¹²⁷Sn in the d5/2–g7/2–s1/2–d3/2–h11/2 shell model with pairing and quadrupole forces, spin 1/2

¹²⁷Sn is modelled as 27 neutrons outside an inert ¹⁰⁰Sn core, in the finite basis of the orbits 1d5/2, 0g7/2, 2s1/2, 1d3/2 and 0h11/2 at ε = 0, 0.2, 2.4, 2.6 and 3 MeV. They interact only through pairing of time-reversed states, with G = 0.12 MeV (so that a J = 0 pair in one orbit gains (j + ½)G), and the force −0.02 MeV·(r₁r₂/b²)² P₂(cos θ₁₂) between distinct nucleons, for oscillator orbitals of length b. Bound E, the lowest of the 462 levels with spin I = 1/2 and either parity.

Bounds are rounded outwards (lower ones down, upper ones up). Gaps come from the printed numbers, and each set of other percentages is rounded to sum to 100%, counting any unlisted rest.

Some diagonal elements of the interaction V, in MeV:
s1/2–s1/2, J = 0: −0.12
s1/2–d3/2, J = 1, 2: 0.11, 0.02
s1/2–h11/2, J = 5, 6: 0, 0
d3/2–d3/2, J = 0, 2: −0.36, 0.07
d3/2–h11/2, J = 4…7: −0.09, 0.05, 0.09, −0.06
h11/2–h11/2, J = 0, 2, 4, 6, 8, 10: −0.93, −0.16, −0.06, 0.05, 0.11, 0.01
Between J = 0 pairs in d5/2, g7/2, s1/2, d3/2, h11/2, V ≈ [−0.50, −0.43, −0.40, −0.34, −0.51; −0.43, −0.62, −0.24, −0.47, −0.59; −0.40, −0.24, −0.12, −0.33, −0.29; −0.34, −0.47, −0.33, −0.36, −0.42; −0.51, −0.59, −0.29, −0.42, −0.93].

Average over all determinants of (d5/2)⁶ (g7/2)⁸ (s1/2)² (d3/2)⁴ (h11/2)⁷. Pair counts times means of the unrounded V are 15·0.0037 for d5/2–d5/2, 48·0.0017 for d5/2–g7/2, 12·0.0560 for d5/2–s1/2, 24·0.0086 for d5/2–d3/2, 28·0.0034 for g7/2–g7/2, 32·0.0231 for g7/2–d3/2, 1·(−0.1200) for s1/2–s1/2, 8·0.0560 for s1/2–d3/2, 6·0.0003 for d3/2–d3/2 and 21·0.0079 for h11/2–h11/2, with a mean of 0 for the other 156 pairs. With Σε = 37.8, this centroid, taken without regard to spin, is 40.15.

H is the sum over 351 pairs of V + (ε₁ + ε₂)/26, whose lowest eigenvalues are at least −2.094 (J = 0⁺), −0.217 (J = 2⁺), −0.177 (J = 0⁺), −0.160 (J = 1⁺), −0.145 (J = 4⁺), −0.136 (J = 2⁺), −0.074 (J = 0⁺) and −0.068 (J = 2⁺). So E ≥ 351·(−2.094) ≥ −735.00. By Sasaki's bound one pair state holds at most (27 − 1)/2 = 13 pairs, so filling the multiplets gives E ≥ 13·(−2.094) + 65·(−0.217) + 13·(−0.177) + 39·(−0.160) + 117·(−0.145) + 65·(−0.136) + 13·(−0.074) + 26·(−0.068) ≥ −78.41.

Minimizing ⟨H⟩ over two-body density matrices that obey necessary conditions gives a lower bound. Coupled to good angular momentum, the matrix has 160 entries, with ⟨I²⟩ = 3/4. D, Q and G require ⟨O†O⟩ ≥ 0 for O = aa, a†a† and a†a, and T1 and T2 require ⟨O†O + OO†⟩ ≥ 0 for a†a†a† and a†a†a, in blocks labelled by the rank and parity of O. Where a row's optimum clearly violates a block not yet imposed, one is named.
conditions | blocks, largest size | E ≥ | gap | violated eigenvalue | time
D | 17, 9 | −443.85 | 24100% | G(1⁺): −40 | 50 ms
DQ | 34, 9 | 27.97 | 509% | G(1⁺): −1.1 | 0.1 s
DG | 37, 14 | 35.32 | 142% | Q(2⁺): −0.31 | 0.2 s
DQG | 54, 14 | 36.95 | 60% | T2(7/2⁻): −0.057 | 0.2 s
+T1 | 81, 37 | 36.95 | 60% | T2(7/2⁻): −0.057 | 1 s
+T2 | 112, 118 | 37.18 | 49% | – | 21 s
From above, diagonalization in the better parity sector (7,451 states, 9 s) gives 38.15. So 37.18 ≤ E ≤ 38.15 MeV, with the lower bound from the +T2 row, whose own certificate isn't printed. Gaps to that upper bound are shares of 2.00 MeV, the trial state's gain below the centroid.

In the trial state, the DQG certificate's squares make up its gap of 1.20 MeV (G 76%, Q 24%). Of its 20 G blocks, these matter most. Listed, from unrounded values, are the lowest eigenvalue at the DQ optimum, the MeV lost if the block is dropped, its squares' value in the trial state, and the main transitions in its leading square.
block | eigenvalue | loss | value | transitions
(1⁺) | −1.08 | 0.077 | 0.26 | 46% g7/2→g7/2, 45% d5/2→d5/2, 4% d5/2→g7/2
(3⁺) | −0.97 | 0.026 | 0.04 | 26% g7/2→g7/2, 17% d3/2→g7/2, 15% s1/2→g7/2
(4⁻) | −0.38 | 0.023 | 0.03 | 36% h11/2→d3/2, 32% d3/2→h11/2, 23% h11/2→d5/2
(5⁻) | −0.40 | 0.021 | 0.35 | 30% h11/2→s1/2, 22% s1/2→h11/2, 15% h11/2→d3/2
(2⁺) | −1.02 | 0.0077 | 0.09 | 25% g7/2→d5/2, 24% d5/2→g7/2, 19% d3/2→d5/2

The orbits' occupations (uncertified), and the number of pairs in the fullest J = 0 state:
optimum | d5/2 | g7/2 | s1/2 | d3/2 | h11/2 | pairs
DQ | 5.63 | 7.60 | 1.28 | 2.71 | 9.77 | 7.94
DQG | 5.93 | 7.91 | 1.54 | 2.90 | 8.73 | 2.45
+T1 | 5.93 | 7.91 | 1.54 | 2.90 | 8.73 | 2.45
+T2 | 5.94 | 7.91 | 1.53 | 2.98 | 8.63 | 2.50
diagonalization | 5.96 | 7.94 | 1.04 | 3.31 | 8.76 | 2.21

With ⟨H⟩ ≤ 38.15 added, the last rung proves that the lowest state has, on average, 5.38 to 6.00 nucleons in d5/2, 7.29 to 8.00 in g7/2, 0.17 to 2.00 in s1/2, 1.14 to 4.00 in d3/2 and 7.04 to 10.50 in h11/2.